Local energies for Rydberg atoms with blockade on a graph of seven sites and 13 bonds

The bonds ⟨ij⟩ are 1–2, 1–3, 1–4, 1–5, 2–3, 2–5, 2–6, 3–4, 3–6, 4–5, 4–6, 5–6, 6–7. Each atom is 0 or 1 (excited, at energy δ), and bonded atoms are never both excited. Each allowed flip has amplitude −g. Enclose the lowest eigenvalue E₀ for
  (a) g = 1; δ = 1
  (b) g = 1 on sites 1, 7 and 3 elsewhere; δ = 2 on site 1 and 0 elsewhere
  (c) g = 2; δ = 1

Bounds are rounded outwards (lower ones down, upper ones up). Percentages come from the rounded numbers as printed.

(a) No off-diagonal element is positive, so by Perron–Frobenius some ground state is nonnegative and has every symmetry. Up to the site permutations (2 3 4 5) and (2 4), the amplitudes (with their weights) are ψ₁ on 0000000 (1), ψ₂ on 1000000 (1), ψ₃ on 0100000 (4), ψ₄ on 0000010 (1), ψ₅ on 0000001 (1), ψ₆ on 1000010 (1), ψ₇ on 1000001 (1), ψ₈ on 0101000 (2), ψ₉ on 0100001 (4), ψ₁₀ on 0101001 (2). The weight w counts the configurations that share an amplitude. H is symmetric for the squared norm Σ wψ², and ⟨H⟩ = Σ wψ(Hψ)/Σ wψ². On the amplitudes, H acts as
  (Hψ)₁ = −ψ₂ − 4ψ₃ − ψ₄ − ψ₅
  (Hψ)₂ = −ψ₁ + ψ₂ − ψ₆ − ψ₇
  (Hψ)₃ = −ψ₁ + ψ₃ − ψ₈ − ψ₉
  (Hψ)₄ = −ψ₁ + ψ₄ − ψ₆
  (Hψ)₅ = −ψ₁ + ψ₅ − ψ₇ − 4ψ₉
  (Hψ)₆ = −ψ₂ − ψ₄ + 2ψ₆
  (Hψ)₇ = −ψ₂ − ψ₅ + 2ψ₇
  (Hψ)₈ = −2ψ₃ + 2ψ₈ − ψ₁₀
  (Hψ)₉ = −ψ₃ − ψ₅ + 2ψ₉ − ψ₁₀
  (Hψ)₁₀ = −ψ₈ − 2ψ₉ + 3ψ₁₀
The row sums are −7, −2, −2, −1, −5, 0, 0, −1, −1, 0, so E₀ ≥ −7 (Gershgorin).

For any positive ψ, the lowest level is a weighted average of the entry-by-entry ratios Hψ/ψ, as the overlap of ψ with that nonnegative ground state shows. So the least ratio is a lower bound (Barta), while ⟨H⟩ is an upper bound. ψ = (5, 2, 2, 2, 4, 1, 2, 1, 2, 1) gives Hψ = (−16, −6, −6, −4, −11, −2, −2, −3, −3, −2), with ratios −3.2, −3, −3, −2, −2.75, −2, −1, −3, −1.5, −2. The least gives E₀ ≥ −16/5 = −3.2, and ⟨H⟩ = (−80 − 12 − 48 − 8 − 44 − 2 − 4 − 6 − 24 − 4)/(25 + 4 + 16 + 4 + 16 + 1 + 4 + 2 + 16 + 2) = −116/45 ≤ −2.5777.

ψ = (16, 6, 6, 5, 10, 3, 4, 3, 4, 2) gives Hψ = (−45, −17, −17, −14, −26, −5, −8, −8, −10, −5), with ratios of about −2.81, −2.83, −2.83, −2.8, −2.6, −1.67, −2, −2.67, −2.5, −2.5. The least gives E₀ ≥ −17/6 ≥ −2.8334, and ⟨H⟩ = (−720 − 102 − 408 − 70 − 260 − 15 − 32 − 48 − 160 − 20)/(256 + 36 + 144 + 25 + 100 + 9 + 16 + 18 + 64 + 8) = −1835/676 ≤ −2.7144.

Hence −2.8334 ≤ E₀ ≤ −2.7144, a gap of 4.4% of the trial energy's depth below the best unsymmetrized configuration (at 0). Numerically (uncertified) E₀ ≈ −2.7267, so the lower bound has 90% of the slack.

(b) Now
  (Hψ)₁ = −ψ₂ − 12ψ₃ − 3ψ₄ − ψ₅
  (Hψ)₂ = −ψ₁ + 2ψ₂ − 3ψ₆ − ψ₇
  (Hψ)₃ = −3ψ₁ − 3ψ₈ − ψ₉
  (Hψ)₄ = −3ψ₁ − ψ₆
  (Hψ)₅ = −ψ₁ − ψ₇ − 12ψ₉
  (Hψ)₆ = −3ψ₂ − ψ₄ + 2ψ₆
  (Hψ)₇ = −ψ₂ − ψ₅ + 2ψ₇
  (Hψ)₈ = −6ψ₃ − ψ₁₀
  (Hψ)₉ = −ψ₃ − 3ψ₅ − 3ψ₁₀
  (Hψ)₁₀ = −ψ₈ − 6ψ₉
The row sums are −17, −3, −7, −4, −14, −2, 0, −7, −7, −7, so E₀ ≥ −17.

ψ = (5, 1, 3, 2, 5, 1, 1, 3, 3, 3) gives Hψ = (−48, −7, −27, −16, −42, −3, −4, −21, −27, −21), with ratios −9.6, −7, −9, −8, −8.4, −3, −4, −7, −9, −7. The least gives E₀ ≥ −48/5 = −9.6, and ⟨H⟩ = (−240 − 7 − 324 − 32 − 210 − 3 − 4 − 126 − 324 − 126)/(25 + 1 + 36 + 4 + 25 + 1 + 1 + 18 + 36 + 18) = −1396/165 ≤ −8.4606.

ψ = (20, 3, 11, 8, 17, 2, 2, 9, 10, 8) gives Hψ = (−176, −22, −97, −62, −142, −13, −16, −74, −86, −69), with ratios of about −8.8, −7.33, −8.82, −7.75, −8.35, −6.5, −8, −8.22, −8.6, −8.625. The least gives E₀ ≥ −97/11 ≥ −8.8182, and ⟨H⟩ = (−3520 − 66 − 4268 − 496 − 2414 − 26 − 32 − 1332 − 3440 − 1104)/(400 + 9 + 484 + 64 + 289 + 4 + 4 + 162 + 400 + 128) = −2783/324 ≤ −8.5895.

Hence −8.8182 ≤ E₀ ≤ −8.5895, a gap of 2.7% of the trial energy's depth below the best unsymmetrized configuration (at 0). Numerically E₀ ≈ −8.6000, so the lower bound has 95% of the slack.

(c) Now
  (Hψ)₁ = −2ψ₂ − 8ψ₃ − 2ψ₄ − 2ψ₅
  (Hψ)₂ = −2ψ₁ + ψ₂ − 2ψ₆ − 2ψ₇
  (Hψ)₃ = −2ψ₁ + ψ₃ − 2ψ₈ − 2ψ₉
  (Hψ)₄ = −2ψ₁ + ψ₄ − 2ψ₆
  (Hψ)₅ = −2ψ₁ + ψ₅ − 2ψ₇ − 8ψ₉
  (Hψ)₆ = −2ψ₂ − 2ψ₄ + 2ψ₆
  (Hψ)₇ = −2ψ₂ − 2ψ₅ + 2ψ₇
  (Hψ)₈ = −4ψ₃ + 2ψ₈ − 2ψ₁₀
  (Hψ)₉ = −2ψ₃ − 2ψ₅ + 2ψ₉ − 2ψ₁₀
  (Hψ)₁₀ = −2ψ₈ − 4ψ₉ + 3ψ₁₀
The row sums are −14, −5, −5, −3, −11, −2, −2, −4, −4, −3, so E₀ ≥ −14.

ψ = (6, 3, 3, 2, 4, 2, 2, 2, 2, 2) gives Hψ = (−42, −17, −17, −14, −28, −6, −10, −12, −14, −6), with ratios of about −7, −5.67, −5.67, −7, −7, −3, −5, −6, −7, −3. The least gives E₀ ≥ −7, and ⟨H⟩ = (−252 − 51 − 204 − 28 − 112 − 12 − 20 − 48 − 112 − 24)/(36 + 9 + 36 + 4 + 16 + 4 + 4 + 8 + 16 + 8) = −863/141 ≤ −6.1205.

ψ = (16, 7, 7, 6, 11, 4, 5, 4, 5, 3) gives Hψ = (−104, −43, −43, −34, −71, −18, −26, −26, −32, −19), with ratios of about −6.5, −6.14, −6.14, −5.67, −6.45, −4.5, −5.2, −6.5, −6.4, −6.33. The least gives E₀ ≥ −13/2 = −6.5, and ⟨H⟩ = (−1664 − 301 − 1204 − 204 − 781 − 72 − 130 − 208 − 640 − 114)/(256 + 49 + 196 + 36 + 121 + 16 + 25 + 32 + 100 + 18) = −5318/849 ≤ −6.2638.

Hence −6.5 ≤ E₀ ≤ −6.2638, a gap of 3.8% of the trial energy's depth below the best unsymmetrized configuration (at 0). Numerically E₀ ≈ −6.2850, so the lower bound has 91% of the slack.